Casimir bounds for Cu₆Cr₂ as a gyroelongated triangular bipyramid

Sites 1…6 are Cu²⁺ (s = 1/2); sites 7, 8 are Cr³⁺ (s = 3/2). H = Σ J Sᵢ·Sⱼ over 18 bonds (model values, cm⁻¹):
J = 10 on the path 1–2–…–6, 1–3, 1–4, 1–5, 1–7, 2–5, 2–6, 2–7, 3–6, 3–7, 4–6, 4–8, 5–8, 6–8
Bound E₀, the lowest of its 1024 energies, by splitting H into solvable pieces.

Bounds are rounded outwards (lower ones down, upper ones up). Gaps, the slack and its shares come from the printed numbers.

If H is a sum of pieces, E₀ is at least the sum of their lowest eigenvalues. S(A) sums the spins on the sites A, so S(A)² = Σ s(s+1) + 2Σ Sᵢ·Sⱼ. Two such spins of sizes a and b, coupled to c (written a ⊗ b → c), have S(A)·S(B) = [c(c+1) − a(a+1) − b(b+1)]/2. Images are under the 12 symmetries generated by (1 2)(4 6), (2 3)(4 5) and (1 5)(2 4)(3 6)(7 8).

Minimizing each bond, E₀ ≥ −12×10×(1/2)×(1/2 + 1) − 6×10×(1/2)×(3/2 + 1) = −165. That would need S₁·S(2,3,4,5,7) = −4×0.75 − 1.25 = −4.25, below its minimum −2.25.

A star is a site with some of its neighbours. A linear program shares the couplings among stars:
  5 S₁·S(2,5,7) ≥ −5×(1/2)×(5/2 + 1) = −8.75 [12 images]
Pairs in several pieces get their full J: 2×5 = 10 on 1–2, 1–4, 1–7 (and pairs equivalent by symmetry). So E₀ ≥ −12×8.75 = −105. No weights do better: ⟨Sᵢ·Sⱼ⟩ = −0.25 on 1–2, 1–3, 1–4, 1–5, 2–3, 2–5, 2–6, 3–4, 3–6, 4–5, 4–6, 5–6; −1.25 on 1–7, 2–7, 3–7, 4–8, 5–8, 6–8 obeys all such inequalities at this energy. But it makes S(1,2,3,7)² = 6 + 2×(−3×0.25 − 3×1.25) = −3, below its minimum 0.

Adding triangles and tetrahedra:
  2.5 S₁·S(4,5,7) ≥ −2.5×(1/2)×(5/2 + 1) = −4.375; likewise S₂·S(5,6,7), S₃·S(4,6,7), S₄·S(1,3,8), S₅·S(1,2,8) and S₆·S(2,3,8)
  3.75 S(1,2,3,7)² ≥ 0; likewise S(4,5,6,8)²
  1.25 S(1,2,5)² ≥ 1.25×(1/2)×(3/2) = 0.9375; likewise S(1,3,4)², S(1,4,5)², S(2,3,6)², S(2,5,6)² and S(3,4,6)²
Pairs in several pieces get their full J: 7.5 + 2.5 = 10 on 1–2, 1–7; 4×2.5 = 10 on 1–4 (and pairs equivalent by symmetry). Subtract the squares' s(s+1) terms, 45×0.75 + 7.5×3.75 = 61.875. So E₀ ≥ −6×4.375 + 6×0.9375 − 61.875 = −82.5. Bicliques such as S(1,6)·S(2,3,4,5) gain nothing.

S(A)², S(B)² and S(A)·S(B) commute, so mixed pieces are solvable too, bonded or not:
  5 S(1,2)·S(5,7) + 5 S(1,2)² is least at 1 ⊗ 2 → 1: 5×(−3) + 5×2 = −5 [6 images]
Pairs in several pieces get their full J: 2×5 = 10 on 1–4, 1–7 (and pairs equivalent by symmetry). Subtract the squares' s(s+1) terms, 60×0.75 = 45. So E₀ ≥ −6×5 − 45 = −75.

Any state's mean energy bounds E₀ from above. A collinear state with 4, 5, 6, 7 down frustrates 1–2, 1–3, 2–3, 4–5, 4–6, 5–6 and gives −6×7.5 − 6×2.5 + 6×2.5 = −45. In a coupled state Sᵢ acts as gᵢS(A) (projection theorem), with g = 1 at first. Joining A to B adds the energy K times the product S(A)·S(B), where K = Σ J gᵢgⱼ over the bonds between them:
  Align S(3,8) to 2: g = 1/4 for s = 1/2 and 3/4 for s = 3/2.
  Align S(5,7) to 2: g = 1/4 for s = 1/2 and 3/4 for s = 3/2.
  S₂ with S(5,7), 1/2 ⊗ 2 → 3/2: product (3.75 − 0.75 − 6)/2 = −1.5, K = 10×(1/4) + 10×(3/4) = 10, energy −15; g scales by (0.75 − 1.5)/3.75 = −1/5 and 6/5.
  S(3,8) with S₆, 2 ⊗ 1/2 → 3/2: product (3.75 − 6 − 0.75)/2 = −1.5, K = 10×(1/4) + 10×(3/4) = 10, energy −15; g scales by (6 − 1.5)/3.75 = 6/5 and −1/5.
  S₁ with S(3,6,8), 1/2 ⊗ 3/2 → 2: product (6 − 0.75 − 3.75)/2 = 0.75, K = 10×(3/10) = 3, energy 2.25; g scales by (0.75 + 0.75)/6 = 1/4 and 3/4.
  S(1,3,6,8) with S(2,5,7), 2 ⊗ 3/2 → 1/2: product (0.75 − 6 − 3.75)/2 = −4.5, K = 5.95, energy −26.775; g scales by (6 − 4.5)/0.75 = 2 and −1.
  S(1,2,3,5,6,7,8) with S₄, 1/2 ⊗ 1/2 → 0: product (0 − 0.75 − 0.75)/2 = −0.75, K = 10×(1/2) + 10×(9/20) + 2×10×(−3/10) + 10×(27/20) = 17, energy −12.75.
So E₀ ≤ −2×15 + 2.25 − 26.775 − 12.75 = −67.275, with S = 0.

method | certified E₀ | relative gap to −70.384
18 bonds | ≥ −165.000 | 134%
+ 164 stars | ≥ −105.000 | 49%
+ 16 triangles and tetrahedra | ≥ −82.500 | 17%
+ 48 bicliques | ≥ −82.500 | 17%
6 pieces as above | ≥ −75.000 | 6.6%
SDP, ⟨O†O⟩ ≥ 0 for O linear in the spins (6 moments, <0.1 s) | ≥ −100.624 | 43%
SDP, O quadratic (41 moments, <0.1 s) | ≥ −70.682 | 0.42%
collinear | ≤ −45.000 | 36%
coupled | ≤ −67.275 | 4.4%
diagonalization (blocks ≤ 55, <0.1 s) | −70.385 to −70.384 | 0

Uncertified ⟨Sᵢ·Sⱼ⟩, averaged over images, in the ground state (coupled state in brackets): 0.23 (0.22) on 1–2, −0.29 (−0.32) on 1–4, −1.11 (−1.02) on 1–7. The last split's slack, −70.384 + 75 = 4.616, divides among its pieces by how far their means in that state (from unrounded correlations) exceed their minima:
piece | mean | minimum | share with images
5 S(1,2)·S(5,7) + 5 S(1,2)² | −4.23 | −5 | 100%

Diagonalization finds S = 0 for the ground state. It puts other total spins, led by 1, above −65.452, so at least 4.932 cm⁻¹ higher.